A quantum dot of 17 unit cubes in three layers

Layer 1:
· A · · ·
· B C D ·
E F G H ·

Layer 2:
· · · · ·
· I J K L
· M N O ·

Layer 3:
· · · · ·
· · · · ·
· P Q · ·

Layers are stacked along z, with x to the right and y up the page. Bound the lowest eigenvalue λ of the continuum −∇² in the union of A to Q, with ψ = 0 on its surface. Then bound the probabilities of some well-occupied cubes.

Bounds, including those on probabilities, are rounded outwards (lower ones down, upper ones up). Gaps and the probabilities' ranges come from the printed bounds.

Enlarging the dot lowers λ, so the enclosing 5×3×3 box gives λ ≥ π²(1/25 + 1/9 + 1/9) ≥ 2.588. The ball of the same volume 17, with a radius just under 1.5951, lies lower too (Faber–Krahn), so λ ≥ π²/1.5951² ≥ 3.879. Along a wall-to-wall chord of length ℓ, the kinetic energy is at least π²/ℓ² per unit probability. Summed over the axis-parallel chords through a point, 1/ℓ² is 1/16 + 1/9 + 1/9 = 41/144 in F; 1/16 + 1/9 + 1/4 = 61/144 in G; 1/9 + 1/9 + 1/4 = 17/36 in B, M and N; 1/16 + 1/4 + 1/4 = 9/16 in H, I, J and K; 1/9 + 1/4 + 1/4 = 11/18 in C, D and O; 1/9 + 1/4 + 1 = 49/36 in P and Q; and no less in A, E and L. So λ ≥ 41π²/144 ≥ 2.810.

A plane section, which costs at least its own lowest level (certified separately), can replace two of the chords. Each cube then pays for its section and for the chord normal to it.

normal | sections and their lower bounds | a cheapest cube | λ ≥
x | ABFIMP 4.48; CGJNQ 4.69; DHKO 4.93; E, L 19.73 | F: 4.48 + π²/16 | 5.09
y | EFGHMNOPQ 2.67; BCDIJKL 3.49; A 19.73 | F: 2.67 + π²/9 | 3.76
z | ABCDEFGH 3.40; IJKLMNO 3.49; PQ 12.33 | F: 3.40 + π²/9 | 4.49

The inscribed 3×2×2 box BCDFGHIJKMNO gives λ ≤ 11π²/18 ≤ 6.032. A better trial state mixes the normalized ground states of three boxes, each extended by zero: u₁ on BCDFGHIJKMNO (3×2×2, level 6.032), u₂ on FGMNPQ (2×1×3, level 13.44) and u₃ on ABF (1×3×1, level 20.84). Where they overlap, (∫uᵢuⱼ, ∫∇uᵢ·∇uⱼ) is (0.394, 1.84) for u₁u₂; (0.174, 0.812) for u₁u₃; (0.0769, 0.359) for u₂u₃. These are rounded to the safe side, and ψ = 50u₁ + 4u₂ + u₃ has ∫ψ² ≥ 2692.6152 and ∫|∇ψ|² ≤ 16135.952, so λ ≤ 5.993.

Hersch's method gives each shared face its own number p, and adds p∫ψ² over that face to the energy on one side and −p∫ψ² on the other, which changes nothing in total. Each cube then separates into intervals with these Robin coefficients at their ends (∞ at walls), and λ is at least the lowest cube's level. The table gives each interval's two coefficients and its ground state, with rounded constants and coordinates measured within the cube, and adds up the exact levels, each rounded down.

cube | x ends: ground state | y | z | level ≥
A | (∞, ∞): sin(πx) | (−3.7, ∞): sinh(3.70(1−y)) | (∞, ∞): sin(πz) | 9.86 − 13.66 + 9.86 = 6.06
B | (∞, −0.3): sin(1.35x) | (−0.2, 3.7): sin(1.10(1−y) + 0.29) | (∞, 0.1): sin(1.63z) | 1.82 + 1.21 + 2.66 = 5.69
C | (0.3, 0.5): cos(0.861x − 0.34) | (0.1, ∞): sin(1.63(1−y)) | (∞, −0.1): sin(1.50z) | 0.74 + 2.66 + 2.26 = 5.66
D | (−0.5, ∞): sin(1.17(1−x)) | (0, ∞): cos(πy/2) | (∞, −0.3): sin(1.35z) | 1.35 + 2.46 + 1.82 = 5.63
E | (∞, −3.7): sinh(3.70x) | (∞, ∞): sin(πy) | (∞, ∞): sin(πz) | −13.66 + 9.86 + 9.86 = 6.06
F | (3.7, −0.6): sin(0.653x + 0.17) | (∞, 0.2): sin(1.69y) | (∞, 0): sin(πz/2) | 0.42 + 2.85 + 2.46 = 5.73
G | (0.6, 0.6): cos(1.04x − 0.52) | (∞, −0.1): sin(1.50y) | (∞, −0.1): sin(1.50z) | 1.08 + 2.26 + 2.26 = 5.60
H | (−0.6, ∞): sin(1.05(1−x)) | (∞, 0): sin(πy/2) | (∞, −0.2): sin(1.43z) | 1.10 + 2.46 + 2.05 = 5.61
I | (∞, −0.5): sin(1.17x) | (−0.2, ∞): sin(1.43(1−y)) | (−0.1, ∞): sin(1.50(1−z)) | 1.35 + 2.05 + 2.26 = 5.66
J | (0.5, 0.8): cos(1.08x − 0.44) | (−0.3, ∞): sin(1.35(1−y)) | (0.1, ∞): sin(1.63(1−z)) | 1.15 + 1.82 + 2.66 = 5.63
K | (−0.8, 3.7): sinh(0.175(1−x) + 0.047) | (0.1, ∞): sin(1.63(1−y)) | (0.3, ∞): sin(1.74(1−z)) | −0.04 + 2.66 + 3.03 = 5.65
L | (−3.7, ∞): sinh(3.70(1−x)) | (∞, ∞): sin(πy) | (∞, ∞): sin(πz) | −13.66 + 9.86 + 9.86 = 6.06
M | (∞, −0.4): sin(1.26x) | (∞, 0.2): sin(1.69y) | (0, 2.3): cos(1.12z) | 1.59 + 2.85 + 1.25 = 5.69
N | (0.4, 0.8): cos(1.03x − 0.37) | (∞, 0.3): sin(1.74y) | (0.1, 2.8): sin(1.24(1−z) + 0.42) | 1.06 + 3.03 + 1.52 = 5.61
O | (−0.8, ∞): sin(0.759(1−x)) | (∞, −0.1): sin(1.50y) | (0.2, ∞): sin(1.69(1−z)) | 0.57 + 2.26 + 2.85 = 5.68
P | (∞, −0.7): sin(0.921x) | (∞, ∞): sin(πy) | (−2.3, ∞): sinh(2.25(1−z)) | 0.84 + 9.86 − 5.06 = 5.64
Q | (0.7, ∞): sin(1.92(1−x)) | (∞, ∞): sin(πy) | (−2.8, ∞): sinh(2.78(1−z)) | 3.68 + 9.86 − 7.72 = 5.82

Hence λ ≥ 5.60, set by G, which beats the planes' 5.09. Subdividing tightens this. Each row below uses the optimal p on its grid for the lower bound, and Rayleigh–Ritz with piecewise triquadratic functions for the upper one. Graded parts grow as 1:3:5 from both ends.

parts per side | numbers p | functions | lower | upper | gap/upper | time
1 | 26 | 57 | 5.66 | 5.90 | 4.1% | 8 ms
2 equal | 308 | 731 | 5.72 | 5.84 | 2.1% | 40 ms
4 equal | 2864 | 7191 | 5.769 | 5.823 | 0.93% | 0.5 s
4 graded | 2864 | 7191 | 5.784 | 5.820 | 0.62% | 0.7 s
6 graded | 10116 | 25907 | 5.799 | 5.817 | 0.31% | 6.8 s

Add a potential ±v where the ground state has probability P. As a trial state it gives λ(±v) ≤ λ ± vP, so with λ ≤ 5.817, Hersch's lower bounds on λ(+v) and λ(−v) confine P.

place | v | λ(+v) ≥ | λ(−v) ≥ | proved range of P | best trial state
N | 2 | 6.090 | 5.392 | 13.6% to 21.3% | 17.1%
J | 2 | 6.050 | 5.452 | 11.6% to 18.3% | 14.8%
G | 2 | 6.030 | 5.474 | 10.6% to 17.2% | 14.0%